Power iteration with two-sided bounds for the spin-1/2 XXZ model on a graph of six sites and eleven bonds

The bonds ⟨ij⟩ are 1–2, 1–3, 1–4, 1–5, 2–4, 2–6, 3–4, 3–5, 3–6, 4–5, 5–6. H = Σ J [Δ SᵢᶻSⱼᶻ − SᵢˣSⱼˣ − SᵢʸSⱼʸ], in the sector whose total Sᶻ is N below its maximum. Enclose the lowest eigenvalue E₀ for
  (a) N = 3; J = 4; Δ = 1/2
  (b) N = 3; J = 4; Δ = 1
  (c) N = 3; J = 4; Δ = 2
  (d) N = 3; J = 4; Δ = 0

Bounds are rounded outwards (lower ones down, upper ones up). Percentages come from the rounded numbers as printed.

(a) No off-diagonal element is positive, so by Perron–Frobenius some ground state is nonnegative and has every symmetry. Up to the site permutations (1 3 4 5)(2 6) and (1 4), and flipping all spins, the amplitudes (with their weights) are ψ₁ on ↓↓↓↑↑↑ (8), ψ₂ on ↓↓↑↓↑↑ (2), ψ₃ on ↓↓↑↑↑↓ (8), ψ₄ on ↓↑↑↓↑↓ (2). The weight w counts the configurations that share an amplitude. H is symmetric for the squared norm Σ wψ², and ⟨H⟩ = Σ wψ(Hψ)/Σ wψ². On the amplitudes, H acts as
  (Hψ)₁ = −(15/2)ψ₁ − 2ψ₂ − 4ψ₃ − 2ψ₄
  (Hψ)₂ = −8ψ₁ + (1/2)ψ₂ − 2ψ₄
  (Hψ)₃ = −4ψ₁ − (13/2)ψ₃ − 2ψ₄
  (Hψ)₄ = −8ψ₁ − 2ψ₂ − 8ψ₃ − (7/2)ψ₄

For any positive ψ, E₀ lies between the least and the greatest ratio Hψ/ψ (Collatz–Wielandt), taken entry by entry. A well-chosen constant minus H amplifies the ground state. Apply 1 − H repeatedly, removing common factors. Each row gives valid bounds, rounded outwards, with the first entry that sets each, and the best are kept:
ψ | Hψ | least ratio | greatest ratio
(1, 1, 1, 1) | (−31/2, −19/2, −25/2, −43/2) | −21.5000 (ψ₄) | −9.5000 (ψ₂)
(11, 7, 9, 15) | (−325/2, −229/2, −265/2, −453/2) | −16.3572 (ψ₂) | −14.7222 (ψ₃)
(347, 243, 283, 483) | (−10373/2, −7241/2, −8387/2, −14433/2) | −14.9467 (ψ₁) | −14.8180 (ψ₃)
The last ψ has ⟨H⟩ = −32622510/2188660 ≤ −14.9052.

Hence −14.9467 ≤ E₀ ≤ −14.9052, a gap of 0.36% of the trial energy's depth below the best unsymmetrized configuration (at −7/2). Numerically (uncertified) E₀ ≈ −14.9055, so the lower bound has over 99% of the slack.

(b) Now
  (Hψ)₁ = −9ψ₁ − 2ψ₂ − 4ψ₃ − 2ψ₄
  (Hψ)₂ = −8ψ₁ + ψ₂ − 2ψ₄
  (Hψ)₃ = −4ψ₁ − 7ψ₃ − 2ψ₄
  (Hψ)₄ = −8ψ₁ − 2ψ₂ − 8ψ₃ − 7ψ₄

Apply 1 − H repeatedly:
ψ | Hψ | least ratio | greatest ratio
(1, 1, 1, 1) | (−17, −9, −13, −25) | −25.0000 (ψ₄) | −9.0000 (ψ₂)
(9, 5, 7, 13) | (−145, −93, −111, −229) | −18.6000 (ψ₂) | −15.8571 (ψ₃)
(77, 49, 59, 121) | (−1269, −809, −963, −2033) | −16.8017 (ψ₄) | −16.3220 (ψ₃)
The last ψ has ⟨H⟩ = (−781704 − 79282 − 454536 − 491986)/(47432 + 4802 + 27848 + 29282) ≤ −16.5274.

Hence −16.8017 ≤ E₀ ≤ −16.5274, a gap of 2.9% of the trial energy's depth below the best unsymmetrized configuration (at −7). Numerically E₀ ≈ −16.5298, so the lower bound has over 99% of the slack.

(c) Now
  (Hψ)₁ = −12ψ₁ − 2ψ₂ − 4ψ₃ − 2ψ₄
  (Hψ)₂ = −8ψ₁ + 2ψ₂ − 2ψ₄
  (Hψ)₃ = −4ψ₁ − 8ψ₃ − 2ψ₄
  (Hψ)₄ = −8ψ₁ − 2ψ₂ − 8ψ₃ − 14ψ₄

Apply −1 − H repeatedly:
ψ | Hψ | least ratio | greatest ratio
(1, 1, 1, 1) | (−20, −8, −14, −32) | −32.0000 (ψ₄) | −8.0000 (ψ₂)
(19, 7, 13, 31) | (−356, −200, −242, −704) | −28.5715 (ψ₂) | −18.6153 (ψ₃)
(337, 193, 229, 673) | (−6692, −3656, −4526, −14336) | −21.3017 (ψ₄) | −18.9430 (ψ₂)
The last ψ has ⟨H⟩ = −47040736/2308436 ≤ −20.3777.

Hence −21.3017 ≤ E₀ ≤ −20.3777, a gap of 14% of the trial energy's depth below the best unsymmetrized configuration (at −14). Numerically E₀ ≈ −20.4254, so the lower bound has 95% of the slack.

(d) Now
  (Hψ)₁ = −6ψ₁ − 2ψ₂ − 4ψ₃ − 2ψ₄
  (Hψ)₂ = −8ψ₁ − 2ψ₄
  (Hψ)₃ = −4ψ₁ − 6ψ₃ − 2ψ₄
  (Hψ)₄ = −8ψ₁ − 2ψ₂ − 8ψ₃

Apply 2 − H repeatedly:
ψ | Hψ | least ratio | greatest ratio
(1, 1, 1, 1) | (−14, −10, −12, −18) | −18.0000 (ψ₄) | −10.0000 (ψ₂)
(8, 6, 7, 10) | (−108, −84, −94, −132) | −14.0000 (ψ₂) | −13.2000 (ψ₄)
(31, 24, 27, 38) | (−418, −324, −362, −512) | −13.5000 (ψ₂) | −13.4074 (ψ₃)
(120, 93, 104, 147) | (−1616, −1254, −1398, −1978) | −13.4839 (ψ₂) | −13.4423 (ψ₃)
The last ψ has ⟨H⟩ = (−1551360 − 233244 − 1163136 − 581532)/(115200 + 17298 + 86528 + 43218) ≤ −13.4579.

Hence −13.4839 ≤ E₀ ≤ −13.4579, a gap of 0.19% of the trial energy's depth below the best unsymmetrized configuration (at 0). Numerically E₀ ≈ −13.4580, so the lower bound has over 99% of the slack.